Spectral gap of a quantum graph with ten vertices and 14 wires

The wires are AC, DG, EH, EI, FH, GJ of length 1; AG, BD, CF, CI, HI of length 2; AB, BE, DF of length 4. The Hamiltonian is −d²/dx², with ψ continuous and outgoing slopes that add up to zero at each vertex, so λ₁ = 0. Bound the gap λ₂. Does an extra wire raise it or lower it?

Bounds are rounded outwards (lower ones down, upper ones up). Percentages and ratios come from the printed bounds.

Cutting GJ disconnects the graph, so rearrangement compares it only with an interval of the same length 28 (Nicaise): λ₂ ≥ π²/784 ≥ 0.0125.

From above, take ψ linear on each wire, with A = 4, B = 8, C = −4, D = 10, E = −10, F = −7, G = 11, H = −11, I = −11, J = 12.

wire | ℓ | ∫ψ′² | ∫ψ | ∫ψ²
AB | 4 | 4 | 24 | 448/3
AC | 1 | 64 | 0 | 16/3
AG | 2 | 49/2 | 15 | 362/3
BD | 2 | 2 | 18 | 488/3
BE | 4 | 81 | −4 | 112
CF | 2 | 9/2 | −11 | 62
CI | 2 | 49/2 | −15 | 362/3
DF | 4 | 289/4 | 6 | 316/3
DG | 1 | 1 | 21/2 | 331/3
EH | 1 | 1 | −21/2 | 331/3
EI | 1 | 1 | −21/2 | 331/3
FH | 1 | 16 | −9 | 247/3
GJ | 1 | 1 | 23/2 | 397/3
HI | 2 | 0 | −22 | 242
all | 28 | 1187/4 | 3 | 4877/3

With its mean removed, λ₂ ≤ (1187/4)/(4877/3 − 3²/28) = 24927/136529 ≤ 0.1826.

On all such functions, ∫ψ′² − 0.18∫ψ² has the diagonal (1.33, 0.4, 1.7, 1.33, 1.89, 1.33, 2.26, 2.26, 1.7, 0.94) and the off-diagonals −1.03 for ℓ = 1, −0.56 for ℓ = 2 and −0.37 for ℓ = 4. Of its pivots 1.33, 0.297, 0.626, −0.192, 6.50, 1.97, 4.51, 1.33, 0.695, 0.021, one is negative, so these functions' gap exceeds 0.18. The rest of a general ψ vanishes at the vertices, adds its energy without a cross term, and costs at least π²/16. By Cauchy–Schwarz, 1/λ₂ ≤ 1/0.18 + 16/π², so λ₂ ≥ 0.1393. Dividing the wires into equal elements, the same two arguments give:

length | nodes | lower | upper | width/upper | time
1 | 24 | 0.1700 | 0.1730 | 1.7% | 1 ms
1/2 | 52 | 0.17042 | 0.17117 | 0.44% | 2 ms
1/4 | 108 | 0.17052 | 0.17072 | 0.12% | 8 ms
1/8 | 220 | 0.170551 | 0.170598 | 0.028% | 40 ms

On a wire of length ℓ, a solution of energy k² is fixed by its end values, which allows an exact count. The number of levels below k² is Σ⌊kℓ/π⌋ plus the number of negative Gaussian pivots of the vertex matrix with diagonal Σ cot kℓ and off-diagonals −1/sin kℓ.

Here every kℓ is below π, so only the pivots count.

k | pivots, A to J | count
0.41298 | 3.12, 0.437, 0.672, −10.3, 6.70, 3.25, 7.39, 2.99, 1.25, 0.00024 | 1
0.41299 | 3.12, 0.437, 0.671, −10.4, 6.69, 3.25, 7.39, 2.99, 1.25, −4.8×10⁻⁵ | 2

The count alone gives 0.1705524 ≤ λ₂ ≤ 0.1705608, and its lower bound is 14 times the first one.

An extra wire adds both a connection and some length. The same count is repeated for four of the 45 pairs of vertices, starting where the trial ψ differs most.

added | ℓ | trial ψ at its vertices | new λ₂ ≥ | new λ₂ ≤ | change of midpoint
HJ | 1 | −11, 12 | 0.22700 | 0.22701 | +33%
HJ | 3 | −11, 12 | 0.20525 | 0.20526 | +20%
HJ | 8 | −11, 12 | 0.11917 | 0.11918 | −30%
BE | 1 | 8, −10 | 0.22835 | 0.22836 | +34%
BE | 3 | 8, −10 | 0.20126 | 0.20127 | +18%
BE | 8 | 8, −10 | 0.12980 | 0.12981 | −24%
AC | 1 | 4, −4 | 0.18937 | 0.18938 | +11%
AC | 3 | 4, −4 | 0.17839 | 0.17840 | +4.6%
AC | 8 | 4, −4 | 0.11902 | 0.11903 | −30%
CF | 1 | −4, −7 | 0.17040 | 0.17041 | −0.09%
CF | 3 | −4, −7 | 0.16135 | 0.16136 | −5.4%
CF | 8 | −4, −7 | 0.11389 | 0.11390 | −33%

Among these, the largest rise is 34%, for BE of length 1, and the largest fall is 33%, for CF of length 8.